Anisotropic chiral Rabi model with a Stark term: lowest level of a sector

A doublet (σz = ±1, σ₊ = σ₋† = |↑⟩⟨↓|) couples to untruncated oscillators a and b. In units of a's quantum,
H = a†a + b†b + 0.25σz − 0.1σz a†a + 0.6(aσ₊ + a†σ₋) + (b†σ₊ + bσ₋).
Enclose the lowest energy E among the states that H connects to |0,0,↓⟩ (no quanta in a, none in b).

Bounds, which may include a small safety margin, are rounded outwards (lower ones down, upper ones up). Gaps, misses and percentage errors come from the printed numbers.

aσ₊ annihilates |0,0,↓⟩, and b†σ₊ and a†σ₋ alternately generate |0,0,↓⟩, |0,1,↑⟩, |1,1,↓⟩, |1,2,↑⟩, |2,2,↓⟩, …. In this chain d(n) = ⟨n|H|n⟩ and β(n) = ⟨n−1|H|n⟩², counting sites from 0.
|j,j,↓⟩: d(2j) = j + j − 0.25 + 0.1j = 2.1j − 0.25, β(2j) = 0.36j.
|j,j+1,↑⟩: d(2j+1) = j + (j+1) + 0.25 − 0.1j = 1.9j + 1.25, β(2j+1) = j+1.
Thus d = −0.25, 1.25, 1.85, 3.15, 3.95, 5.05, 6.05, 6.95, … and β = 0, 1, 0.36, 2, 0.72, 3, 1.08, 4, ….

For any weight q > 0, a link can lower the energy by at most qψ(n)² + (β/q)ψ(n−1)², by a completed square. So H ≥ diag R, with R(n) = d(n) − q(n) − β(n+1)/q(n+1) and q(0) = 0. The weights q(2j) = 1.6j and q(2j+1) = 1.6(j+1) give
R(2j) = 2.1j − 0.25 − 1.6j − 0.625 = 0.5j − 0.875,
R(2j+1) = 1.9j + 1.25 − 1.6(j+1) − 0.225 = 0.3j − 0.575.
So R = −0.875, −0.575, −0.375, −0.275, 0.125, … and E ≥ R(0) = −0.875.

Now keep sites 0 to 4 exact. Beyond site 4, R(n) ≥ R(5) = 0.025 ≥ x = −0.788, so there the pivots of H − x, eliminated inwards by p(n) = d(n) − x − β(n+1)/p(n+1), are at least q(n). From q(5) = 4.8, rounding down:
p(4): 4.738 − 3/4.8 → 4.113
p(3): 3.938 − 0.72/4.113 → 3.762
p(2): 2.638 − 2/3.762 → 2.106
p(1): 2.038 − 0.36/2.106 → 1.867
p(0): 0.538 − 1/1.867 → 0.002
All are positive, so E ≥ −0.788. The state ψ = (20, −11, 3, −1) has Σψ² = 531 and Σdψ² = −100 + 151.25 + 16.65 + 3.15 = 71.05, and the links subtract 2(220√1 + 33√0.36 + 3√2) ≥ 488.08, so ⟨H⟩ ≤ (71.05 − 488.08)/531 ≤ −0.785.

The coupling lowers the level by S = d(0) − E ≈ 0.536. Each row is a separate certificate, whose pivots keep more digits than the worked ones.
last site kept | lower (pivots) | upper (chain cut there) | gap/S | time
1 | −0.799 | −0.749 | 0.093 | 3 ms
2 | −0.7880 | −0.7786 | 0.018 | 3 ms
3 | −0.78630 | −0.78574 | 0.0010 | 4 ms
4 | −0.786166 | −0.786107 | 1.1e-4 | 4 ms
6 | −0.78615570 | −0.78615554 | 3.0e-7 | 4 ms
7 | −0.7861556727 | −0.7861556686 | 7.6e-9 | 4 ms

The bound −0.875 misses by 17% of S, of which 86% is ⟨R⟩ − R(0) and 14% the dropped squares. Uncertified, ⟨a†a⟩ ≈ 0.0205, ⟨b†b⟩ ≈ 0.242 and ⟨σz⟩ ≈ −0.558.

Second-order perturbation theory about site 0 gives −0.25 − 1/1.5 ≈ −0.917, which is too low by 24% of S. Fourth order adds (1/1.5²)(1/1.5 − 0.36/2.1) ≈ 0.220, and the sum, −0.697, is too high by 17% of S.

With the couplings scaled by λ, new round weights, and the miss and S taken from each row's upper bound:
λ | bound from the least R | E | its miss/S
0.25 | −0.30000 | [−0.29085, −0.29084] | 22%
0.5 | −0.4500 | [−0.4051, −0.4050] | 29%
1.5 | −1.750 | [−1.297, −1.296] | 43%
2 | −2.750 | [−1.911, −1.910] | 51%
3 | −5.88 | [−3.52, −3.51] | 73%